A sum of squares for two coupled anharmonic coordinates

(a) A particle in two dimensions has H = −∇² + V with V = 9y⁴ + x² − xy/4 + 4y² (ħ²/2m = 1). E₀ is its lowest energy. Enclose E₀ between a sum of squares and a Gaussian.
(b) As in (a), with V = 9y⁴ + x² − xy + 4y².
(c) As in (a), with V = 9y⁴ + x² − 2xy + 4y².

Bounds are rounded outwards (lower ones down, upper ones up). Gaps and percentages come from the rounded numbers as printed.

(a) For any real vector field W, H = ΣAᵢ†Aᵢ + U with Aᵢ = ∂ᵢ + Wᵢ and U = V + div W − |W|². So E₀ ≥ min U.

W = (11x/12, 11y/12) has div W = 11/6 and |W|² = 121x²/144 + 121y²/144, so
  U = 9y⁴ + 23x²/144 − xy/4 + 455y²/144 + 11/6
    = 9(y² − 1/648)² + (23/144)(x − 18y/23)² + 1137y²/368 + 85535/46656
and E₀ ≥ 85535/46656 > 1.833.

W = (9x/10, 27y/10) has div W = 18/5 and |W|² = 81x²/100 + 729y²/100, so
  U = 9y⁴ + 19x²/100 − xy/4 − 329y²/100 + 18/5
    = 9(y² − 3/16)² + (19/100)(x − 25y/38)² + 21y²/7600 + 4203/1280
and E₀ ≥ 4203/1280 > 3.283.

W = (29x/30 − y/30, 27y/10 − x/30) has div W = 11/3 and |W|² = 421x²/450 − 11xy/45 + 3281y²/450, so
  U = 9y⁴ + 29x²/450 − xy/180 − 1481y²/450 + 11/3
    = 9(y² − 149/810)² + (29/450)(x − 5y/116)² + 4151y²/208800 + 245099/72900
and E₀ ≥ 245099/72900 > 3.362.

Upper bound. Let ψ² be Gaussian with covariance C = [[α, κ], [κ, β]] and mean 0, so that its kinetic energy is tr C⁻¹/4. Here ⟨V⟩ = 27β² + α − κ/4 + 4β. With α = 3/5, β = 3/20 and κ = 3/500, E₀ ≤ (3125/7497 + 12500/7497) + (243/400 + 3/5 − 3/2000 + 3/5) < 3.891.

So 3.362 ≤ E₀ ≤ 3.891, a gap of 14% of the zero-point energy. Numerically (uncertified) E₀ ≈ 3.8474. On the same scale the lower bounds 1.833, 3.283 and 3.362 miss it by 52%, 15% and 13%, and the upper by 1.1%.

(b) W = (7x/8, 7y/8) has div W = 7/4 and |W|² = 49x²/64 + 49y²/64, so
  U = 9y⁴ + 15x²/64 − xy + 207y²/64 + 7/4
    = 9(y² + 5/384)² + (15/64)(x − 32y/15)² + 29y²/15 + 28647/16384
and E₀ ≥ 28647/16384 > 1.748.

W = (3x/4, 5y/2) has div W = 13/4 and |W|² = 9x²/16 + 25y²/4, so
  U = 9y⁴ + 7x²/16 − xy − 9y²/4 + 13/4
    = 9(y² − 13/72)² + (7/16)(x − 8y/7)² + 3y²/7 + 1703/576
and E₀ ≥ 1703/576 > 2.956.

Upper bound. Here ⟨V⟩ = 27β² + α − κ + 4β. With α = 3/5, β = 3/20 and κ = 1/50, E₀ ≤ (375/896 + 375/224) + (243/400 + 3/5 − 1/50 + 3/5) = 17383/4480 < 3.881.

So 2.956 ≤ E₀ ≤ 3.881, a gap of 24% of the zero-point energy. Numerically (uncertified) E₀ ≈ 3.8393. On the same scale the lower bounds 1.748 and 2.956 miss it by 54% and 23%, and the upper by 1.1%.

(c) W = (4x/5, 4y/5) has div W = 8/5 and |W|² = 16x²/25 + 16y²/25, so
  U = 9y⁴ + 9x²/25 − 2xy + 84y²/25 + 8/5
    = 9(y² + 1/50)² + (9/25)(x − 25y/9)² + 2y²/9 + 3991/2500
and E₀ ≥ 3991/2500 > 1.59.

W = (x/2, 5y/2) has div W = 3 and |W|² = x²/4 + 25y²/4, so
  U = 9y⁴ + 3x²/4 − 2xy − 9y²/4 + 3
    = 9(y² − 5/24)² + (3/4)(x − 4y/3)² + y²/6 + 167/64
and E₀ ≥ 167/64 > 2.60.

Upper bound. Here ⟨V⟩ = 27β² + α − 2κ + 4β. With α = 3/5, β = 3/20 and κ = 1/25, E₀ ≤ (375/884 + 375/221) + (243/400 + 3/5 − 2/25 + 3/5) < 3.85.

So 2.60 ≤ E₀ ≤ 3.85, a gap of 33% of the zero-point energy. Numerically (uncertified) E₀ ≈ 3.813. On the same scale the lower bounds 1.59 and 2.60 miss it by 58% and 32%, and the upper by 0.97%.